Energy bounds for the spin-1 XX–Heisenberg chain with period-doubling bonds

An infinite chain has spins Sₙ of length 1 (ħ = 1). A bond of type A adds SˣₙSˣₙ₊₁ + SʸₙSʸₙ₊₁ to H, and one of type B adds 0.25 Sₙ·Sₙ₊₁. The letters are those of the infinite word that A → AB, B → AA generates. Bound the ground-state energy per site, e.

Bounds are rounded outwards (lower ones down, upper ones up). Gaps come from the printed bounds.

The word begins ABAAABABABAAABAAABAAABAB. The letter counts transform by [[1, 2], [1, 0]], with leading eigenvalue 2, so A and B have frequencies 2/3 and 1/3. Counting longer words in the substituted ones gives theirs likewise. Share each term equally among the windows of three spins that hold it. H is the sum of the windows' operators, so e is at least the mean of their lowest levels.

bonds | frequency | operator | lowest level
AA | 1/3 | 0.5 (Sˣ₁Sˣ₂ + Sʸ₁Sʸ₂) + 0.5 (Sˣ₂Sˣ₃ + Sʸ₂Sʸ₃) | −√6/2 ≈ −1.2247
AB | 1/3 | 0.5 (Sˣ₁Sˣ₂ + Sʸ₁Sʸ₂) + 0.125 S₂·S₃ | −0.8049
BA | 1/3 | 0.125 S₁·S₂ + 0.5 (Sˣ₂Sˣ₃ + Sʸ₂Sʸ₃) | −0.8049

So e ≥ −0.9449.

On four spins equal shares give −0.9289. Shares may depend on the word, if they still add up along the chain. These optimized and rounded ones do better:

bonds | frequency | operator | lowest level
AAA | 1/6 | 0.3 (Sˣ₁Sˣ₂ + Sʸ₁Sʸ₂) + 0.4 (Sˣ₂Sˣ₃ + Sʸ₂Sʸ₃) + 0.3 (Sˣ₃Sˣ₄ + Sʸ₃Sʸ₄) | −1.1816
AAB | 1/6 | 0.3 (Sˣ₁Sˣ₂ + Sʸ₁Sʸ₂) + 0.7 (Sˣ₂Sˣ₃ + Sʸ₂Sʸ₃) + 0.15 S₃·S₄ | −1.3876
ABA | 1/3 | 0 | 0
BAA | 1/6 | 0.1 S₁·S₂ + 0.7 (Sˣ₂Sˣ₃ + Sʸ₂Sʸ₃) + 0.3 (Sˣ₃Sˣ₄ + Sʸ₃Sʸ₄) | −1.3227
BAB | 1/6 | 0.1 S₁·S₂ + Sˣ₂Sˣ₃ + Sʸ₂Sʸ₃ + 0.15 S₃·S₄ | −1.5700

So e ≥ −0.9104.

On five spins equal shares give −0.9113. These optimized and rounded ones do better:

bonds | frequency | operator | lowest level
AAAB | 1/6 | 0.28 (Sˣ₁Sˣ₂ + Sʸ₁Sʸ₂) + 0.48 (Sˣ₂Sˣ₃ + Sʸ₂Sʸ₃) + 0.56 (Sˣ₃Sˣ₄ + Sʸ₃Sʸ₄) + 0.07 S₄·S₅ | −1.6228
AABA | 1/6 | 0.02 (Sˣ₁Sˣ₂ + Sʸ₁Sʸ₂) + 0.08 (Sˣ₂Sˣ₃ + Sʸ₂Sʸ₃) + 0.06 S₃·S₄ + 0.08 (Sˣ₄Sˣ₅ + Sʸ₄Sʸ₅) | −0.2926
ABAA | 1/6 | 0.08 (Sˣ₁Sˣ₂ + Sʸ₁Sʸ₂) + 0.04 S₂·S₃ + 0.08 (Sˣ₃Sˣ₄ + Sʸ₃Sʸ₄) + 0.02 (Sˣ₄Sˣ₅ + Sʸ₄Sʸ₅) | −0.2674
ABAB | 1/6 | 0.08 (Sˣ₁Sˣ₂ + Sʸ₁Sʸ₂) + 0.08 S₂·S₃ + 0.42 (Sˣ₃Sˣ₄ + Sʸ₃Sʸ₄) + 0.05 S₄·S₅ | −0.7781
BAAA | 1/6 | 0.08 S₁·S₂ + 0.56 (Sˣ₂Sˣ₃ + Sʸ₂Sʸ₃) + 0.48 (Sˣ₃Sˣ₄ + Sʸ₃Sʸ₄) + 0.28 (Sˣ₄Sˣ₅ + Sʸ₄Sʸ₅) | −1.6352
BABA | 1/6 | 0.04 S₁·S₂ + 0.42 (Sˣ₂Sˣ₃ + Sʸ₂Sʸ₃) + 0.08 S₃·S₄ + 0.08 (Sˣ₄Sˣ₅ + Sʸ₄Sʸ₅) | −0.7678

So e ≥ −0.8940.

From above, cut the chain into blocks in symmetrized ground states, so that cut bonds average to zero. For example, open blocks have ground energies −1.414 for A, −0.500 for B, −3.575 for AAA, −2.714 for AAB, −2.917 for ABA and −1.882 for BAB. Optimized cuts give e ≤ −0.707 for blocks of up to 2 spins, −0.838 for 4, −0.846 for 6, −0.853 for 8 and −0.854 for 10. With up to six, the main blocks are ABAAA (38% of the spins), AAABA (37%) and AAA (17%). After 10 substitutions A and B become blocks of 1024 and 1024 spins that tile the chain with the frequencies of A and B. On them, matrix-product states of bond dimension 16 have energies of at most −890.80 and −890.80, so the mean energy over the mean length gives e ≤ −0.869.

In the optimized lower bounds below, each window may pass to the next any operator on their common spins, which can beat the shares printed above. A gap is the distance to −0.869, as a fraction of |e| ≈ 0.869.

spins | words | equal shares | gap | optimized | gap | time
3 | 3 | −0.9449 | 8.7% | −0.934 | 7.5% | 0.2 s
4 | 5 | −0.9289 | 6.9% | −0.909 | 4.6% | 0.8 s
5 | 6 | −0.9113 | 4.9% | −0.889 | 2.3% | 9 s

Hence −0.889 ≤ e ≤ −0.869. The lower bound comes from the optimized windows of five spins in this table, by a separate certificate that is not printed.